Is there a gap in a qutrit chain with the move 11 ↔ 20?

Each site of an infinite chain has the states |0⟩, |1⟩, |2⟩, and H = Σhᵢ, where hᵢ acts on 2 consecutive sites as 3P₁ + P₂, with orthogonal projectors on
P₁: 2|11⟩ − |20⟩
P₂: the span of |10⟩, |12⟩, |21⟩
Bound Δ, the infimum of the positive spectrum over all finite defects and domain walls between zero-energy states.

All bounds are rounded outwards (lower ones down, upper ones up). The percentage width comes from the printed bounds.

The moves conserve the count N(1) + 2N(2). Up to period 3, the repeating patterns on which no term acts are 0 and 2.

Upper bounds. H maps a finite defect in such patterns only to other shapes and positions of it, and any positive level among these is at least Δ. A search of thousands of defects for low levels gave these examples:
- …000 102 000… and …000 1011 000… form a closed class, which stays in place. On it 5H = [[8,−6], [−6,22]]. Here the lowest level is (15 − √85)/5 ≤ 1.157.
- …222 000… and …222 11 000… form a closed class, which stays in place. On it 5H = [[3,−6], [−6,22]]. Here the lowest level is (25 − √505)/10 ≤ 0.2528.
- …000 2 000… and …000 11 000… form a closed class, which stays in place. On it 5H = [[3,−6], [−6,17]]. Here the lowest level is (10 − √85)/5 ≤ 0.156092.

On 3 sites, h₁+h₂ splits the strings on which it acts into connected classes:
010 (and 7 more with this spectrum): 1
011 020: [[12,−6], [−6,3]]/5, eigenvalues 0, 3
110 200 (and 2 more with this spectrum): [[17,−6], [−6,3]]/5, characteristic polynomial 5x² − 20x + 3, eigenvalues (10 − √85)/5, (10 + √85)/5
111 120 201: [[24,−6,−6], [−6,8,0], [−6,0,3]]/5, characteristic polynomial 25x³ − 175x² + 216x − 36, eigenvalues 0.197, 1.33, 5.47
121 (and 2 more with this spectrum): 2

A short certificate, checked exactly, is M = 0.642{h₁,h₂} + 0.262{h₂,h₃} + 0.096{h₃,h₄} + 0.97{h₁,h₃} + 0.03{h₂,h₄} + {h₁,h₄} + ΣᵢΣ_P aᵢ(P) g(P) Pᵢ ≥ 0, where h = Σg(P) P:
projector | g | a₁, a₂, a₃, a₄ | g − Σa
P₁ | 3 | 1.39, 0.924, 0.49, 0.141 | 0.055
P₂ | 1 | 0.001, 0.712, 0.186, 0.046 | 0.055
The anticommutators have total weight 1 at each distance up to 3, as in H², and farther terms commute and have products ≥ 0. So the translates of M add up to at most H² − 0.055H, and Δ ≥ 0.055.

Lower bounds. Let εₘ be the least nonzero level of m consecutive terms with open ends. Terms more than 1 apart commute, so their products are ≥ 0, and ‖h‖ ≤ 3. Squaring the block and adding its translates, as Knabe did, then gives Δ ≥ (mεₘ − 3)/(m − 1), which no length below makes positive. More flexibly, a semidefinite program makes Σᵢⱼhᵢhⱼ/(m − |i − j|) − γΣhᵢ/m + Y⊗1 − 1⊗Y ≥ 0 on the block, where Y acts on the excited states of m − 1 terms, within each class of strings that they connect. Over all translates Y cancels and only distant products are missing, so H² ≥ γH and Δ ≥ γ.
m | largest matrix | εₘ ≥ | in the class of | unknowns in Y | γ | seconds
2 | 3 | 0.1560 | 110 | 4 | fails (≈ −2.1) | 0.01
3 | 5 | 0.1560 | 0110 | 27 | 0.156091 | 0.1
4 | 8 | 0.1560 | 00110 | – | not run | 0.03
5 | 13 | 0.1560 | 000110 | – | not run | 0.1
6 | 21 | 0.1560 | 0000110 | – | not run | 0.2

What mattered at m = 3. Each version of that inequality is limited by a worst block state (uncertified), whose products at distance 0, 1, … add up to about the best γ, in units of its energy. With Y = 0 it has ≈0, 54, 46% of its energy on successive terms, whereas Y forces equal shares.
version | % of its energy in the leading parts of h | products by distance | γ
Y = 0 | P₁: 84, P₂: 16 | 2.677, −3.638, ≈0 | none
no products beyond distance 1 | P₂: 71, P₁: 29 | 1.585, −1.993 | none
full | P₂: 77, P₁: 23 | 1.458, −1.302, ≈0 | 0.156091

So 0.156091 ≤ Δ ≤ 0.156092, a width of under 0.001% of the upper bound.